Six pairs in 12 levels of a triaxial oscillator, with constant pairing

A grain has 12 twofold levels at ε₁, …, ε₁₂ = 0, 1.6, 1.6, 3.1, 3.9, 5.5, 6.3, 7.1, 7.9, 9.4, 9.4, 11. With b_i† creating a pair in level i and n_i = b_i†b_i = 0 or 1, H = Σ 2ε_i n_i − Σ G_ij b_i†b_j, where G_ij = 0.5 for all i and j. Bound the lowest energy E of 12 electrons that are all paired (924 states).

After allowing for any numerical error, bounds are rounded outwards (lower ones down, upper ones up). Gaps come from the printed numbers.

The best single filling of six levels gives E ≤ 31.4 − 3 = 28.4. Second-order perturbation theory lowers that by 0.5²/1.6 + 0.5²/3.2 + 0.5²/4.8 + 0.5²/4.8 + … (36 terms) ≈ 1.031, to 27.369, which the bounds below show to be over E. ⟨H⟩ is linear in the positive matrix P_ij = ⟨b_i†b_j⟩ of trace 6, and a single pair's energies are ≥ −1.15, 1.93, 3.19, 5.63, …, so E ≥ 6·(−1.15) = −6.90. Yang's cap of 6·7/12 = 7/2 on P's eigenvalues gives E ≥ (7/2)·(−1.15) + (5/2)·1.93 ≥ 0.80.

Projected BCS gives E ≤ 26.184 and diagonalization gives E ≤ 26.102, a gain of 2.298 on the single filling, and gaps are shares of that. Minimizing ⟨H⟩ under more and more conditions that every state obeys (⪰ 0 marks a Gram matrix) gives lower bounds:
(1) P ⪰ 0, ⟨n_i⟩ ≤ 1 and Σ⟨n_i⟩ = 6 (78 moments, 30 ms): E ≥ 6.161, gap 868%. This optimum has |P(1,2)| = 1.00, above √((1 − ⟨n₁⟩)(1 − ⟨n₂⟩)) = √((1 − 1.00)(1 − 1.00)), which (2) forbids.
(2) Holes, ⟨b_i b_j†⟩ ⪰ 0 (78 moments, 30 ms): E ≥ 24.877, gap 53%.
(3) Positive density matrices for all 66 sets of two levels (144 moments, 0.2 s): E ≥ 24.877, no gain to these digits.
(4) ⟨n_i n_j⟩ ⪰ 0 and Σ_j ⟨n_i n_j⟩ = 6⟨n_i⟩ (144 moments, 0.2 s): E ≥ 25.964, gap 6.0%. This optimum violates (5), with the eigenvalue −0.0075 at k = 7.
(5) The 24 matrices ⟨m b_i†b_j + (1 − m) b_j b_i†⟩ ⪰ 0, with m = n_k or 1 − n_k and i, j ≠ k (144 moments, 0.3 s): E ≥ 25.965, gap 6.0%.
(6) Both halves of (5) separately, with Σ_(k≠i,j) ⟨n_k b_i†b_j⟩ = 5 P_ij for i ≠ j (804 moments, 0.8 s): E ≥ 25.982, gap 5.2%.
At (5), dropping (2) gives 25.890, (3) gives 24.998 and (4) gives 25.497.

Some of the moments at some of these optima (uncertified), beside the trial states':
optimum | (1) | (2) | (4) | (6) | projected BCS | diagonalization
⟨n₁⟩ | 1.00 | 0.94 | 0.98 | 0.98 | 0.98 | 0.98
⟨n₃⟩ | 1.00 | 0.89 | 0.96 | 0.96 | 0.96 | 0.96
⟨n₄⟩ | 1.00 | 0.74 | 0.92 | 0.92 | 0.93 | 0.93
⟨n₅⟩ | 1.00 | 0.59 | 0.89 | 0.89 | 0.89 | 0.89
⟨n₆⟩ | 0.34 | 0.52 | 0.66 | 0.66 | 0.66 | 0.66
⟨n₇⟩ | 0.22 | 0.47 | 0.28 | 0.28 | 0.27 | 0.27
⟨n₈⟩ | 0.15 | 0.41 | 0.15 | 0.15 | 0.15 | 0.14
⟨n₉⟩ | 0.11 | 0.26 | 0.09 | 0.09 | 0.09 | 0.09
⟨n₁₀⟩ | 0.07 | 0.11 | 0.05 | 0.05 | 0.04 | 0.04
⟨n₁₂⟩ | 0.05 | 0.06 | 0.03 | 0.03 | 0.03 | 0.03
P(6,1) | 0.58 | 0.17 | 0.07 | 0.08 | 0.08 | 0.07
P(6,5) | 0.58 | 0.44 | 0.15 | 0.15 | 0.17 | 0.16
P(6,7) | 0.27 | 0.49 | 0.38 | 0.36 | 0.30 | 0.33
P(6,8) | 0.23 | 0.46 | 0.25 | 0.25 | 0.24 | 0.24
P(6,12) | 0.12 | 0.17 | 0.09 | 0.10 | 0.10 | 0.10
P's top eigenvalue | 6.00 | 3.11 | 1.74 | 1.74 | 1.69 | 1.69

So E is 25.982 to 26.102, with the lower bound from step (6), whose own certificate isn't printed. Other sectors are bounded by separate runs of step (6) and of the trial states. With levels 6 and 7 blocked by single electrons (energy 5.5 + 6.3) and five pairs in the rest, the total is 28.949 to 28.963. Breaking that pair changes the energy by 2.847 to 2.981, against 0.8 without interaction. With levels 5 and 7 blocked by single electrons (energy 3.9 + 6.3) and five pairs in the rest, the total is 30.332 to 30.357. Breaking that pair changes the energy by 4.230 to 4.375, against 2.4 without interaction.